40 + 2 + 4 unequal charges on the sphere S⁴ with the Yukawa repulsion exp(−2r)/r

46 classical particles lie on the unit sphere in ℝ⁵: 40 of kind A with charge q = 1, 2 of kind B with charge q = 4 and 4 of kind C with charge q = 6. A pair at chord distance r has the energy qq′ times exp(−2r)/r. Enclose the lowest total energy E₀.

Bounds are rounded outwards (lower ones down, upper ones up). Unless stated otherwise, gaps come from the printed bounds.

Write exp(−2r)/r as f(t), with t = x·y = 1 − r²/2. The zonal polynomials of S⁴ are P₁ = t, P₂ = (5t² − 1)/4, P₃ = (7t³ − 3t)/4, P₄ = (21t⁴ − 14t² + 1)/8, … By the addition theorem, Σ_ij z_i z_j P_k(t_ij) ≥ 0 for any weights z.

First take z = q. Then any h = Σ c_k P_k ≤ f with c₁, c₂, … ≥ 0 gives E₀ ≥ [5184c₀ − 216h(1)]/2, as Σq = 72 and Σq² = 216. That is the Delsarte–Yudin problem for M = 24 equal particles. If their low multipoles vanished, a particle's partners would have Σ t^j = M⟨t^j⟩ − 1, with the uniform average ⟨t^j⟩, that is −1, 3.8, −1, 1.0571, −1, … The best h of degree m touches f at the nodes t of their Gauss or Radau rule, with weights w, and proves 108 Σ w f. The table uses the unrounded t and w.
m | t (w) | f(t) | lower bound
1 | −1/23 (23) | 0.03850 | 95.6
2 | −1 (3.48), 0.127 (19.52) | 0.009158, 0.05389 | 117.0
3 | −0.521 (9.6), 0.299 (13.4) | 0.01752, 0.07903 | 132.5
4 | −1 (0.53), −0.444 (10.05), 0.322 (12.42) | 0.009158, 0.01966, 0.08357 | 133.9

A single h touches f at the same t for all pairs, whatever their charges. Instead give pairs of the kinds a and b their own h_ab = c_ab + Σ G_k[a, b] P_k ≤ f. If the matrices G_k are positive semidefinite, each multipole term T_k = ½ Σ_ij q_i q_j G_k[a_i, a_j] P_k(t_ij) is nonnegative, and E is a constant plus Σ_pairs qq′(f − h_ab) + Σ T_k. A certificate of degree 3, checked in interval arithmetic, is
h_AA = 0.06779 + 0.1472 P₁ + 0.1364 P₂ + 0.0979 P₃
h_AB = 0.06634 + 0.1293 P₁ + 0.1103 P₂ + 0.0604 P₃
h_AC = 0.06469 + 0.1203 P₁ + 0.0972 P₂ + 0.0476 P₃
h_BB = 0.06317 + 0.1136 P₁ + 0.0892 P₂ + 0.0373 P₃
h_BC = 0.06118 + 0.1057 P₁ + 0.0786 P₂ + 0.0294 P₃
h_CC = 0.05906 + 0.0984 P₁ + 0.0693 P₂ + 0.0232 P₃
The G_k pass an exact positivity test, with determinants 1.7×10⁻¹⁰, 2.7×10⁻¹¹, 9.2×10⁻¹¹. The constant is qq′c_ab for each pair, less ½q² Σ_k G_k[a, a] for each particle:
E₀ ≥ 780 × 0.06779 + 320 × 0.06634 + 960 × 0.06469 + 16 × 0.06317 + 192 × 0.06118 + 216 × 0.05906 − 20 × 0.3815 − 16 × 0.2401 − 72 × 0.1909 = 136.50524.

Semidefinite programs give the best certificates. The middle columns are the dual optimum's nearest shell with at least 0.05 partners, as t (partners), and are uncertified.
degree | A around A | A around B | A around C | B around B | B around C | C around C | lower bound | seconds
1 | 0.01 (39) | −0.031 (40) | −0.058 (40) | −0.075 (1) | −0.102 (2) | −0.131 (3) | 96.1 | 0.1
2 | 0.213 (33.43) | 0.145 (34.41) | 0.101 (31.9) | −1 (0.98) | 0.025 (2) | −0.023 (3) | 118.3 | 0.2
3 | 0.453 (19.18) | 0.323 (22.76) | 0.242 (27.41) | 0.191 (1) | 0.11 (1.34) | 0.029 (1.71) | 136.56 | 0.2
4 | 0.53 (15.14) | 0.349 (21.69) | 0.261 (25.46) | 0.187 (0.68) | 0.108 (1.33) | 0.023 (2.1) | 140.57 | 0.3
6 | 0.583 (11.65) | 0.393 (18.63) | 0.324 (18.72) | −0.494 (1) | 0.128 (1.55) | 0.061 (2.55) | 143.507 | 0.5
10 | 0.583 (11.66) | 0.393 (18.6) | 0.324 (18.7) | −0.494 (1) | 0.128 (1.55) | 0.061 (2.56) | 143.507 | 0.8
18 | 0.583 (11.66) | 0.393 (18.6) | 0.324 (18.7) | −0.494 (1) | 0.128 (1.55) | 0.061 (2.56) | 143.507 | 1.4

The best of 800 numerical descents has its nearest pairs in these ranges (up to four in a row).
pairs | t (partners) | energy of all such pairs
A around A | 0.7 to −0.83 (38.7), −0.89 (0.15), −0.96 to −0.99 (0.15) | 60.91912
A around B | 0.46 to 0.27 (16), −0.04 (1), −0.15 to −0.4 (15), −0.52 to −0.58 (4) | 17.21697
A around C | 0.42 to 0.21 (16.75), −0.1 to −0.12 (0.75), −0.22 to −0.75 (19.75), −0.81 to −0.91 (2.75) | 45.77184
B around B | 0.26 (1) | 1.14493
B around C | 0.17 to 0.11 (1.5), −0.64 (0.5) | 8.67228
C around C | 0.1 to 0.04 (3) | 10.41993
So 143.507 ≤ E₀ ≤ 144.146. Relative to the correlation energy (the 81.06 saved over random positions), the gap is 13% with a single h of degree 4, and with matrices 59% at degree 1, 32% at 2, 9.4% at 3, 4.4% at 4, 0.79% at 6, 0.79% at 10 and 0.79% at 18.

From unrounded values, the last gap comes from f − h on AA pairs (48%), f − h on AC pairs (16%), T₆ (10%), f − h on AB pairs (7%) and other terms, each no larger (19% in all). In the degree-18 certificate, the top eigenvectors of G₁, G₂, …, times the charges, weight a C 4.56, 3.58, 2.29, 0.79, −0.65, −1.94 times as much as an A, against the charge ratio 6.